Lowest energy at 2 flux quanta per cell in a rectangular lattice with plane group pg

A spinless charge in the infinite plane has H = (−i∇ − A)² + V, with

V = 0.3 C₁ + 0.2 C₂ + 0.2 C₃
C₁ = cos x
C₂ = sin x sin y
C₃ = cos x sin 2y

The coordinates are the phases bᵢ·r of the cell's reciprocal basis, so ∇² = ∂x² + 0.75∂y², with energies in units of ħ²b₁²/2m. Reciprocal vectors G = (h, j) have integer entries, and |G|² = h² + 0.75j². Lengths are in units of 1/b₁. The field B = curl A is uniform, and B times the cell's area is 2π × 2. Bound the bottom E₀ of the spectrum.

Bounds are rounded outwards (lower ones down, upper ones up) unless marked ≈, and the factors exp(−X/2) and √(1 − exp(−X)) below are rounded up. Percentages come from the printed numbers.

The cell's area is 4π²/√0.75, so B ≈ 0.2756644, and without V the Landau levels are (2n + 1)B. Term by term V ≥ −(0.3×1 + 0.2×1 + 0.2×1) = −0.7, and subdividing the cell proves V ≥ v = −0.521. Hence E₀ ≥ B + v ≥ −0.246. By the diamagnetic inequality, E₀ is also at least its value with no field, which plane waves put above −0.052. To mix the two, let K = (−i∇ − A)² ≥ B and write H = 0.7K + (0.3K + V). The bracket is at least the bottom of −0.3∇² + V, which plane waves put above −0.138. So E₀ ≥ 0.7B − 0.138 ≥ 0.054, better than either.

Let P project on the lowest Landau level. It turns a wave exp(iG·r) into exp(−X/2) times a unitary, with X = |G|²/2B. These are the waves of V and V²:

wave | G² | sum of coefficients' sizes ≤ | X | exp(−X/2) ≤
C₁ | 1 | 1 | 1.814 | 0.404
C₂ | 1.75 | 1 | 3.17 | 0.205
C₃ | 4 | 1 | 7.26 | 0.027
C₄ = cos 2y | 3 | 1 | 5.44 | 0.066
C₅ = sin 2y | 3 | 1 | 5.44 | 0.066
C₆ = cos 2x | 4 | 1 | 7.26 | 0.027
C₇ = sin 2x sin y | 4.75 | 1 | 8.62 | 0.014
C₈ = sin 2x cos y | 4.75 | 1 | 8.62 | 0.014
C₉ = cos 2x cos 2y | 7 | 1 | 12.7 | 0.002
C₁₀ = cos 2x sin 2y | 7 | 1 | 12.7 | 0.002
C₁₁ = sin 2x cos 3y | 10.75 | 1 | 19.5 | 0.001
C₁₂ = cos 4y | 12 | 1 | 21.8 | 0.001
C₁₃ = cos 2x cos 4y | 16 | 1 | 29.0 | 0.001

So ‖PVP‖ ≤ 0.3×0.404 + 0.2×0.205 + 0.2×0.027 = 0.1676. Each wave leaks out of the level with amplitude √(1 − exp(−X)), so the squared coupling to higher levels is at most (0.3×0.915 + 0.2×0.979 + 0.2×1)² ≤ 0.4494. It's also at most ‖PV²P‖, and
V² = 0.065 − 0.01 C₄ + 0.06 C₅ + 0.045 C₆ + 0.06 C₇ + 0.02 C₈ + 0.01 C₉ + 0.06 C₁₀ − 0.02 C₁₁ − 0.01 C₁₂ − 0.01 C₁₃
makes that at most 0.065 + 0.01×0.066 + 0.06×0.066 + 0.045×0.027 + 0.06×0.014 + 0.02×0.014 + 0.01×0.002 + 0.06×0.002 + 0.02×0.001 + 0.01×0.001 + 0.01×0.001 ≤ 0.0722. The two blocks of H are at least B − 0.1676 ≥ 0.1080 and 3B + v ≥ 0.3059. The 2×2 matrix with that diagonal and squared coupling 0.0722 gives E₀ ≥ −0.080, which is no improvement. From above, the level's Gaussian state damps each wave by exp(−X). Centred at (1, 1/6)π, where C₁ ≈ −1.00, C₂ ≈ 0 and C₃ ≈ −0.87, it gives E₀ ≤ 0.227.

The unitaries for (1, 0) and (0, 1) commute up to exp(±2πi × 1/2), so they reduce to 2×2 clock and shift matrices, times phases exp(iθ₁) and exp(iθ₂). Now let P keep N levels. At each θ, Ritz's method gives an upper bound. Any E < (2N + 1)B + v is a lower one if no eigenvalue falls below it on subtracting [PV²P − (PVP)²]/[(2N + 1)B + v − E] (Schur). The best state's energy is stationary in θ, so a grid of half-spacing δ misses it by at most ½Σ|V(G)|(|h| + |j|)²δ² ≈ 1.45δ², an allowance that the lower bounds include.

N | (2N + 1)B + v | E₀ ≥ | E₀ ≤ | width/(B − E₀) | allowance for θ | time
1 | 0.31 | −0.019 | 0.146 | 106% | 0.0012 | 0.6 s
2 | 0.86 | 0.082 | 0.144 | 40% | 0.0012 | 0.6 s
4 | 1.96 | 0.113 | 0.128 | 9.6% | 0.00014 | 0.8 s
8 | 4.17 | 0.11925 | 0.12004 | 0.51% | 1.5×10⁻⁵ | 1.6 s
32 | 17.40 | 0.119495 | 0.119511 | 0.010% | 1.5×10⁻⁵ | 6.6 s

So 0.119495 ≤ E₀ ≤ 0.119511, and the lattice lowers the energy by between 0.156153 and 0.156170. The lowest level's upper bound alone finds 83% of the proved 0.156153. At other fields:

flux quanta | B | E₀ | B − E₀
0 | 0 | [−0.052, −0.051] | [0.051, 0.052]
1 | 0.1378 | [0.032, 0.038] | [0.099, 0.106]
2 | 0.2756644 | [0.119495, 0.119511] | [0.156153, 0.156170]
4 | 0.5513 | [0.337, 0.338] | [0.213, 0.215]